Temple's inequality by Wick ordering in three dimensions

(a) A particle in three dimensions has H = −∇² + V with V = x⁴/5 + x²y²/5 + x²z²/4 + y⁴/5 + z⁴/4 + 4z² (ħ²/2m = 1). E₀ is its lowest energy. Enclose E₀ from the mean and variance of H in a Gaussian.
(b) As in (a), with V = x⁴/5 + x²y²/5 + x²z² + y⁴/5 + z⁴/4 + 4z².
(c) As in (a), with V = x⁴/5 + x²y²/5 + 2x²z² + y⁴/5 + z⁴/4 + 4z².

Bounds are rounded outwards (lower ones down, upper ones up), and energy variances are rounded up. Gaps and percentages come from the rounded numbers as printed.

(a) The ground state is unchanged by every reversal of coordinates that keeps V; let E₁ be the next such level. With V₀ = x² + y² + 4z²,
  V − V₀ = (1/5)(x² + y²/2 + 5z²/8 − 5/2)² + (3/20)(y² − 5z²/12 − 5/3)² + (7/48)(z² − 2/7)² + z²/2 − 47/28
V₀'s first such excited state is the one that grows as x² times its Gaussian, at 1 + 1 + 2 + 2 + 2 = 8, so E₁ ≥ 8 − 47/28 > 63/10 = ρ. If E₁ ≥ ρ, then (H − E₀)(H − ρ) ≥ 0, so a state of mean energy η < ρ and variance σ² gives Temple's bounds η − σ²/(ρ − η) ≤ E₀ ≤ η.

If a Gaussian φ² gives x the variance α, the Wick powers :x²: = x² − α, :x³: = x³ − 3αx and :x⁴: = x⁴ − 6αx² + 3α² are orthogonal, with ⟨(:xⁿ:)²⟩ = n!αⁿ. Mixed powers are their products. In them, the constant term of Hφ/φ is η and the rest gives σ².

Take φ = e^(−x²/2 − y²/2 − z²), with variances (1/2, 1/2, 1/4). Then
  Hφ/φ = x⁴/5 + x²y²/5 + x²z²/4 + y⁴/5 + z⁴/4 − x² − y² + 4
    = (1/5):x⁴: + (1/5):x²y²: + (1/4):x²z²: + (1/5):y⁴: + (1/4):z⁴: − (19/80):x²: − (3/10):y²: + (1/2):z²: + 1097/320
  σ² = (1/5)²(3/2) + (1/5)²(1/4) + (1/4)²(1/16) + (1/5)²(3/2) + (1/4)²(3/32) + (19/80)²(1/2) + (3/10)²(1/2) + (1/2)²(1/8) ≤ 0.245
with 24% of that from :x⁴:. So η = 1097/320 and E₀ ≥ 1097/320 − 0.245/(63/10 − 1097/320) > 3.342.

So 3.342 ≤ E₀ ≤ 3.429, a gap of 2.6% of the zero-point energy. Numerically (uncertified) E₀ ≈ 3.3889. On the same scale the lower bound misses it by 1.4%, and the upper by 1.2%.

(b) With V₀ = x² + y² + 4z²,
  V − V₀ = (1/5)(x² + y²/2 − 5/2)² + (3/20)(y² − 5/3)² + z⁴/4 + x²z² − 5/3
V₀'s first such excited state is the one that grows as x² times its Gaussian, at 1 + 1 + 2 + 2 + 2 = 8, so E₁ ≥ 8 − 5/3 = 19/3 = ρ.

Take φ = e^(−x²/2 − y²/2 − z²), with variances (1/2, 1/2, 1/4). Then
  Hφ/φ = x⁴/5 + x²y²/5 + x²z² + y⁴/5 + z⁴/4 − x² − y² + 4
    = (1/5):x⁴: + (1/5):x²y²: + :x²z²: + (1/5):y⁴: + (1/4):z⁴: − (1/20):x²: − (3/10):y²: + (7/8):z²: + 1127/320
  σ² = (1/5)²(3/2) + (1/5)²(1/4) + (1/16) + (1/5)²(3/2) + (1/4)²(3/32) + (1/20)²(1/2) + (3/10)²(1/2) + (7/8)²(1/8) ≤ 0.341
with 28% of that from :z²:. So η = 1127/320 and E₀ ≥ 1127/320 − 0.341/(19/3 − 1127/320) > 3.400.

Take φ = e^(−x²/2 − y²/2 − 9z²/8), with variances (1/2, 1/2, 2/9). Then
  Hφ/φ = x⁴/5 + x²y²/5 + x²z² + y⁴/5 + z⁴/4 − x² − y² − 17z²/16 + 17/4
    = (1/5):x⁴: + (1/5):x²y²: + :x²z²: + (1/5):y⁴: + (1/4):z⁴: − (7/90):x²: − (3/10):y²: − (11/48):z²: + 3793/1080
  σ² = (1/5)²(3/2) + (1/5)²(1/4) + (4/81) + (1/5)²(3/2) + (1/4)²(128/2187) + (7/90)²(1/2) + (3/10)²(1/2) + (11/48)²(8/81) ≤ 0.237
with 25% of that from :x⁴:. So η = 3793/1080 and E₀ ≥ 3793/1080 − 0.237/(19/3 − 3793/1080) > 3.428.

So 3.428 ≤ E₀ ≤ 3.513, a gap of 2.4% of the zero-point energy. Numerically (uncertified) E₀ ≈ 3.4801. On the same scale the lower bounds 3.400 and 3.428 miss it by 2.3% and 1.5%, and the upper bounds 3.522 and 3.513 by 1.2% and 0.95%.

(c) With V₀ = x² + y² + 4z²,
  V − V₀ = (1/5)(x² + y²/2 − 5/2)² + (3/20)(y² − 5/3)² + z⁴/4 + 2x²z² − 5/3
V₀'s first such excited state is the one that grows as x² times its Gaussian, at 1 + 1 + 2 + 2 + 2 = 8, so E₁ ≥ 8 − 5/3 = 19/3 = ρ.

Take φ = e^(−x²/2 − y²/2 − z²), with variances (1/2, 1/2, 1/4). Then
  Hφ/φ = x⁴/5 + x²y²/5 + 2x²z² + y⁴/5 + z⁴/4 − x² − y² + 4
    = (1/5):x⁴: + (1/5):x²y²: + 2:x²z²: + (1/5):y⁴: + (1/4):z⁴: + (1/5):x²: − (3/10):y²: + (11/8):z²: + 1167/320
  σ² = (1/5)²(3/2) + (1/5)²(1/4) + 2²(1/16) + (1/5)²(3/2) + (1/4)²(3/32) + (1/5)²(1/2) + (3/10)²(1/2) + (11/8)²(1/8) ≤ 0.688
with 36% of that from :x²z²:. So η = 1167/320 and E₀ ≥ 1167/320 − 0.688/(19/3 − 1167/320) > 3.390.

Take φ = e^(−3x²/5 − y²/2 − 11z²/10), with variances (5/12, 1/2, 5/22). Then
  Hφ/φ = x⁴/5 + x²y²/5 + 2x²z² + y⁴/5 + z⁴/4 − 36x²/25 − y² − 21z²/25 + 22/5
    = (1/5):x⁴: + (1/5):x²y²: + 2:x²z²: + (1/5):y⁴: + (1/4):z⁴: − (106/275):x²: − (19/60):y²: + (1103/3300):z²: + 2198/605
  σ² = (1/5)²(625/864) + (1/5)²(25/144) + 2²(625/17424) + (1/5)²(3/2) + (1/4)²(1875/29282) + (106/275)²(25/72) + (19/60)²(1/2) + (1103/3300)²(25/242) ≤ 0.357
with 40% of that from :x²z²:. So η = 2198/605 and E₀ ≥ 2198/605 − 0.357/(19/3 − 2198/605) > 3.500.

So 3.500 ≤ E₀ ≤ 3.634, a gap of 3.7% of the zero-point energy. Numerically (uncertified) E₀ ≈ 3.5849. On the same scale the lower bounds 3.390 and 3.500 miss it by 5.4% and 2.4%, and the upper bounds 3.647 and 3.634 by 1.7% and 1.4%.